Four electrons on a sphere around a monopole

Four electrons move on a continuous sphere of radius R = 1 bohr, pierced evenly by four flux quanta (all Landau levels, no Zeeman term). In units of R and ħ²/mR², and with kinetic momenta π, H = Σ½πᵢ² + ΣV over six pairs, with V = 1/r along the chord r. E is the lowest level with S = 1, L = 2.

Bounds are rounded outwards (lower ones down, upper ones up). Gaps come from the printed numbers.

Shells l = 2, 3, 4, 5, … have energies 1, 4, 8, 13, … This symmetry first occurs in the configuration (2)⁴, and has 1, 8, 12, 6, 11, 26, 6, … multiplets at kinetic energies 4, 7, 10, 11, 13, 14, 16, … So r ≤ 2 gives E ≥ 4 + 6 × 0.5 = 7.

In Legendre polynomials 1/r = ΣPₖ and r = 4/3 − (4/5)P₁ − (4/21)P₂ − (4/45)P₃ − (4/77)P₄ − … By exchange symmetry and angular momentum J, that state and the first of some other symmetries have these numbers of pairs.
pair | J | ⟨1/r⟩ = ⟨P₀⟩ + ⟨P₁⟩ + … | ⟨r⟩ | S = 1, L = 2 | S = 2, L = 2 | S = 0, L = 3 | S = 1, L = 4
(2)², antisymmetric | 1 | 1 − 5/9 + 1/7 + 0 − 1/189 = 110/189 | 520/297 | 9/5 | 9/5 | 3/2 | 11/10
(2)², antisymmetric | 3 | 1 + 0 − 8/49 − 5/196 − 1/1764 = 715/882 | 2210/1617 | 11/5 | 21/5 | 3/2 | 29/10
(2)², symmetric | 2 | 1 − 1/3 − 3/49 + 2/49 + 1/441 = 286/441 | 2600/1617 | 8/7 | 0 | 3/2 | 9/14
(2)², symmetric | 4 | 1 + 4/9 + 4/49 + 1/196 + 1/15876 ≈ 1.5312 | 0.96177 | 6/7 | 0 | 3/2 | 19/14
For S = 1, L = 2, first order is 4 + 1 × (1.0476 + 1.7834 + 0.7412 + 1.3125), so E ≤ 8.885. Bazley's V ≥ Π(ΠV⁻¹Π)⁻¹Π, with Π projecting on this configuration, puts 1/⟨r⟩ for ⟨1/r⟩, giving 4 + 1 × (1.0281 + 1.6097 + 0.7108 + 0.8912) ≈ 8.240, but the untouched levels start at 7, so only that much is proved.

Projecting V + c on all products under a kinetic cut leaves the others above cut − 6c. For example 1/(V + 2.2) ≈ 0.327 − 0.0704P₁ − 0.0459P₂ − 0.0325P₃ − … Against Rayleigh–Ritz there, relative to the Coulomb shift 4.69:
cut | multiplets | c | lower | upper | gap | time
10 | 9 | 0.2 | 8.463 | 8.750 | 6.1% | 60 ms
13 | 27 | 0.7 | 8.568 | 8.707 | 3.0% | 0.21 s
17 | 70 | 1.3 | 8.603 | 8.694 | 1.9% | 0.52 s
22 | 183 | 2.2 | 8.623 | 8.688 | 1.4% | 2.7 s
At the last cut c = 0 would give 8.592. Altogether 8.623 ≤ E ≤ 8.688. In the trial state's main configurations, the projected (and trial) state has weight 0.971 (0.959) in (2)⁴, 0.024 (0.033) in (2)³(3), 0.004 (0.006) in (2)²(3)² and 0.001 (0.001) in (2)²(3)(4), and its pairs average P₁ ≈ −0.190 (−0.192), P₂ ≈ −0.046 (−0.053) and P₃ ≈ 0.001 (1×10⁻⁵).

The same method encloses those other symmetries' lowest levels.
symmetry | first in | first order | lowest level | against E
S = 2, L = 2 | (2)⁴ | 4 + 1 × (1.0476 + 3.4048) ≈ 8.452 | [8.3963, 8.4047] | 0.2183 to 0.2917 below
S = 0, L = 3 | (2)⁴ | 4 + 1 × (0.8730 + 1.2160 + 0.9728 + 2.2968) ≈ 9.359 | [8.93, 9.05] | 0.242 to 0.427 above
S = 1, L = 4 | (2)⁴ | 4 + 1 × (0.6402 + 2.3509 + 0.4169 + 2.0781) ≈ 9.486 | [9.06, 9.18] | 0.372 to 0.557 above